A particle in a wavy disc with the harmonics 2, 4 and 6

A hard wall follows (1.5ρ cos t, ρ sin t), with ρ = 1 + 0.1 cos 2t + 0.1 cos 4t + 0.02 cos 6t. Bound the lowest eigenvalue λ of the continuum −∇² inside.

Bounds, including those on the sums u and v, are rounded outwards (lower ones down, upper ones up). Percentages come from the printed bounds.

The area is 1.5153π, so Faber–Krahn gives λ ≥ 3.816. In polar coordinates, these two sums solve −∇²ψ = k²ψ exactly, for k = 2.1 and 2.19:

u = J₀(2.1r) + 0.57 J₂(2.1r) cos 2θ + 1.2 J₄(2.1r) cos 4θ − 0.38 J₆(2.1r) cos 6θ
v = J₀(2.19r) + 0.52 J₂(2.19r) cos 2θ + J₄(2.19r) cos 4θ − 2 J₆(2.19r) cos 6θ

Along the part of the wall that symmetry doesn't repeat, with each term rounded to three decimals and left out if that gives zero:

t | r, θ | u on the wall | v on the wall
0° | 1.830, 0.0° | −0.403 + 0.228 + 0.309 − 0.015 = 0.119 | −0.397 + 0.188 + 0.282 − 0.099 = −0.026
7.5° | 1.787, 5.0° | −0.402 + 0.235 + 0.275 − 0.012 = 0.096 | −0.401 + 0.197 + 0.252 − 0.077 = −0.029
15° | 1.673, 10.1° | −0.382 + 0.244 + 0.188 − 0.005 = 0.045 | −0.397 + 0.212 + 0.175 − 0.031 = −0.041
22.5° | 1.519, 15.4° | −0.318 + 0.237 + 0.090 = 0.009 | −0.350 + 0.212 + 0.084 + 0.002 = −0.052
30° | 1.364, 21.1° | −0.211 + 0.204 + 0.014 + 0.002 = 0.009 | −0.256 + 0.187 + 0.013 + 0.013 = −0.043
37.5° | 1.237, 27.1° | −0.095 + 0.153 − 0.032 + 0.002 = 0.028 | −0.146 + 0.143 − 0.030 + 0.013 = −0.020
45° | 1.147, 33.7° | −0.002 + 0.095 − 0.055 + 0.001 = 0.039 | −0.055 + 0.090 − 0.053 + 0.008 = −0.010
52.5° | 1.091, 41.0° | 0.061 + 0.033 − 0.063 = 0.031 | 0.008 + 0.031 − 0.061 + 0.003 = −0.019
60° | 1.054, 49.1° | 0.103 − 0.032 − 0.056 = 0.015 | 0.051 − 0.031 − 0.054 − 0.002 = −0.036
67.5° | 1.026, 58.1° | 0.136 − 0.097 − 0.032 − 0.001 = 0.006 | 0.084 − 0.093 − 0.031 − 0.005 = −0.045
75° | 1.003, 68.1° | 0.163 − 0.155 + 0.002 = 0.010 | 0.112 − 0.148 + 0.002 − 0.003 = −0.037
82.5° | 0.986, 78.8° | 0.183 − 0.194 + 0.033 = 0.022 | 0.133 − 0.186 + 0.032 + 0.001 = −0.020
90° | 0.980, 90.0° | 0.191 − 0.208 + 0.045 + 0.001 = 0.029 | 0.140 − 0.200 + 0.044 + 0.004 = −0.012

A fine grid with a bound on the second derivative proves u ≥ 0.0047 and v ≤ −0.0097 on the whole wall. As v(0) = 1, a nodal domain of v lies inside, so λ ≤ 2.19² = 4.7961. If u were negative somewhere inside, that nodal domain would have the level 2.1², and so by Faber–Krahn an area of at least 1.311π. For r ≤ 0.5, |Jₘ(x)| ≤ (x/2)ᵐ/m! gives u ≥ J₀(1.05) − 0.083 > 0. The remaining area 1.2653π is too small. So u is positive, and by Barta λ ≥ 2.1² = 4.41. Linear programs for the coefficients, which must leave a margin for the gaps in the grid, give:

highest order | lower | upper | gap/upper | time
0 | 1.72 | 6.03 | 71% | 0.2 s
2 | 3.75 | 5.05 | 26% | 0.3 s
4 | 4.44 | 4.73 | 6.1% | 0.4 s
8 | 4.51 | 4.63 | 2.6% | 0.5 s
14 | 4.557 | 4.590 | 0.72% | 0.9 s
22 | 4.560 | 4.587 | 0.59% | 1.4 s
34 | 4.560 | 4.587 | 0.59% | 2.1 s

The best lower bound, 4.560, beats Faber–Krahn by 19%.